A one-dimensional cluster A₂B with contact forces

The real line holds two bosons A of mass 2 and one particle B of mass 1. H = Σpᵢ²/2mᵢ + Σgᵢⱼδ(xᵢ − xⱼ) over three pairs (ħ = 1), where g(AA) = −1 and g(AB) = −2. Is A₂B stable, and where is the bottom E of its spectrum?

Decimal bounds, including those on the margin of stability, are rounded outwards (lower ones down, upper ones up). Percentages come from the printed bounds.

A pair of reduced mass μ has the cusp exp(−κ|x|), with κ = −μg: κ(AA) = 1 × 1 = 1 and κ(AB) = 2 × 2/3 = 4/3. So A₂ is bound at −½ × 1 × 1 = −1/2 and AB is bound at −½ × 4/3 × 2 = −4/3.

Hall–Post: the internal kinetic energy is the sum of the pairs' relative ones with weights (mᵢ + mⱼ)/5, and each weight divides that pair's energy. That gives E ≥ −(1/2)/(4/5) − 2 × (4/3)/(3/5) = −365/72 ≥ −5.0695.

Barta: E is at least the least Hψ/ψ of any positive ψ. The product ψ of the three cusps cancels every δ, and decays in each gap at the rate a = Σκ of the pairs spanning it. With vᵢ = −∂ᵢ ln ψ/mᵢ, the two orderings up to reflection have
ordering | a | v | Hψ/ψ = −Σ½mv² | probability
AAB | 7/3, 8/3 | −7/6, −1/6, 8/3 | −49/36 − 1/36 − 32/9 = −89/18 | 7/11
ABA | 7/3, 7/3 | −7/6, 0, 7/6 | −49/36 − 49/36 = −49/18 | 4/11
The least value, in AAB, proves E ≥ −89/18 ≥ −4.9445. The probabilities go as 1/Πa, halved for ABA with no separate mirror image, and averaging gives E ≤ −91/22 ≤ −4.1363.

The v need not be a gradient. Squaring ∂ᵢ + mᵢvᵢ proves E ≥ −max Σ½mv² whenever the separation speeds of two neighbours, before and after their exchange, add up to at least −2g: 2 for AA and 4 for AB. The optimum rounds to this, with v reversed and negated in mirror images.
ordering | v | Σ½mv²
AAB | −1.11, −0.11, 2.44 | 4.221
ABA | −1.45, 0, 1.45 | 4.205
In AAB, for instance, AA has 2 × 1 = 2 and AB has 2.55 + 1.45 = 4 with ABA. Hence E ≥ −4.221.

For an upper bound, let the rate in a gap depend freely on the two groups that it separates: a = 2.5 for A–AB and 2.5 for B–A₂.
ordering | probability | v | Σ½mv² | contacts Σga
AAB | 0.6667 | −1.25, 0, 2.5 | 4.688 | −2.5 − 5 = −7.5
ABA | 0.3333 | −1.25, 0, 1.25 | 3.125 | −5 − 5 = −10
The unrounded entries give E ≤ −4.1666, and sums of 3, 8 and 24 such functions, with identical particles told apart and then symmetrized, give −4.1779, −4.1822 and −4.1828 (0.72 s).

Against E ≤ −4.1828, relative gaps are 21% for Hall–Post, 18% for Barta and 0.80% for the unrounded v, whose bound is −4.2163 (6 ms). Uncertified, the optimum's multipliers (and the trial state) give probability 0.704 (0.677) to AAB and 0.296 (0.323) to ABA, while ⟨δ⟩ is 1.56 (1.62) for AA and 1.72 (1.69) for AB.

Thresholds are −4/3 for A + AB and −1/2 for B + A₂. So A₂B is stable, by at least 2.8494 and at most 2.8830, against A + AB.